Ground-state energy of a 2:1:1 mixture of parallel dipoles with Z = 1, 6 and 8 in 2 dimensions

Classical parallel dipoles of the species P, Q and R, with moments Z = 1, 6 and 8, fill a plane in the proportions 2:1:1. The pair energy is Z_i Z_j/r³. The dipoles are normal to the plane, and there is one per unit area on average. Bound E₀, the infimum of the energy per formula unit P₂QR over all periodic arrangements, with any cell.

Bounds are rounded outwards (lower ones down, upper ones up). Gaps and other differences come from the printed bounds.

Write 1/r³ = (2/√π) ∫ √τ exp(−τr²) dτ. Each Gaussian is nonnegative and so is its transform, so it contributes at least the larger of 0 and ½[64π/τ − 102], from the mean density and ΣZ² = 102. They cross at τ = (32/51)π. Integrating gives Onsager's smearing bound, E₀ ≥ (4π/3) × 102 × (32/51)^(3/2) ≥ 212.3.

A crystal with the energy ε per particle at density 1 has ερ^(3/2) at density ρ. Coexisting crystals at equal pressure then have the mean energy ⟨ε^(2/5)⟩^(5/2), so the table gives ε^(2/5). It has the pure crystals and the best compounds tried (overall or for this composition), whose free parameters are tuned within a range.
formula | structure type | if unmixed | change | value, at most
P | triangular | – | – | 1.816362
Q | triangular | – | – | 7.615937
R | triangular | – | – | 9.586815
PQ | checkerboard | 4.716150 | −0.049 | 4.667348
PR | checkerboard | 5.701589 | −0.070 | 5.631502
P₂Q | double rows (b/a = 2.54) | 3.749554 | −0.055 | 3.694298
P₂Q | centred honeycomb | 3.749554 | −0.046 | 3.703665
P₂R | double rows (b/a = 2.44) | 4.406513 | −0.078 | 4.328155
P₂R | centred honeycomb | 4.406513 | −0.069 | 4.337037
P₄Q | squares in squares | 2.976277 | −0.046 | 2.930736
P₄R | squares in squares | 3.370453 | −0.067 | 3.303016
The lowest combination with the right composition is PQ + PR, with E ≤ 240.690. Here PQ is p4mm with a = 1.346, P at (0, 0), Q at (1/2, 1/2). Here PR is p4mm with a = 1.479, P at (0, 0), R at (1/2, 1/2).

More generally, replace each pair energy by a smooth h_ij(r) that is no larger. If the matrix of Fourier transforms ĥ_ij(k) is positive semidefinite, the sum of h over all pairs and self-pairs is a sum of squares over k, so keeping k = 0 alone gives E₀ ≥ [Σ n_i n_j ĥ_ij(0)/4 − Σ n_i h_ii(0)]/2, where n = 2, 1, 1. A semidefinite program takes h_ij as a Gaussian-smoothed pair energy plus a polynomial in r² times a Gaussian, and interval arithmetic verifies it. Its dual is the relaxed optimum, a set of neighbour shells (uncertified, and counted only above 0.02 neighbours) that no crystal need have. The table has the nearest shell of the pairs with R. Gaps are relative to the size of the upper bound.
method | R around P | R around Q | R around R | lower bound | gap | seconds (per Gaussian width)
Gaussians | – | – | – | 212.3 | 12% | –
degree 3 | 2.32 at 1.06 | 4.52 at 1.45 | – | 239.10 | 0.66% | 0.4
degree 7 | 2.66 at 1.04 | 0.45 at 1.39 | 2.83 at 1.48 | 240.146 | 0.23% | 0.8
degree 15 | 2.23 at 1.04 | 3.15 at 1.38 | 0.43 at 1.46 | 240.241 | 0.19% | 1.5
degree 25 | 2.23 at 1.04 | 3.11 at 1.38 | 0.47 at 1.46 | 240.244 | 0.19% | 4.7
So 240.244 ≤ E₀ ≤ 240.690. For comparison, PQ has 4 P around P at 1.35, 4 Q around P at 0.95 and 4 Q around Q at 1.35; PR has 4 P around P at 1.48, 4 R around P at 1.05 and 4 R around R at 1.48.

Do the species mix? For one species with Z = 1 at density 1, the same method proves an energy ε of at least 4.4463725 per particle. By scaling, a fully separated state, whatever its crystals, has E ≥ 4[Σ n (Z²ε)^(2/5)/4]^(5/2) ≥ 247.695, and the pure crystals above give E ≤ 247.696. The combination above is lower, so mixing saves between 7.005 and 7.452 per formula unit.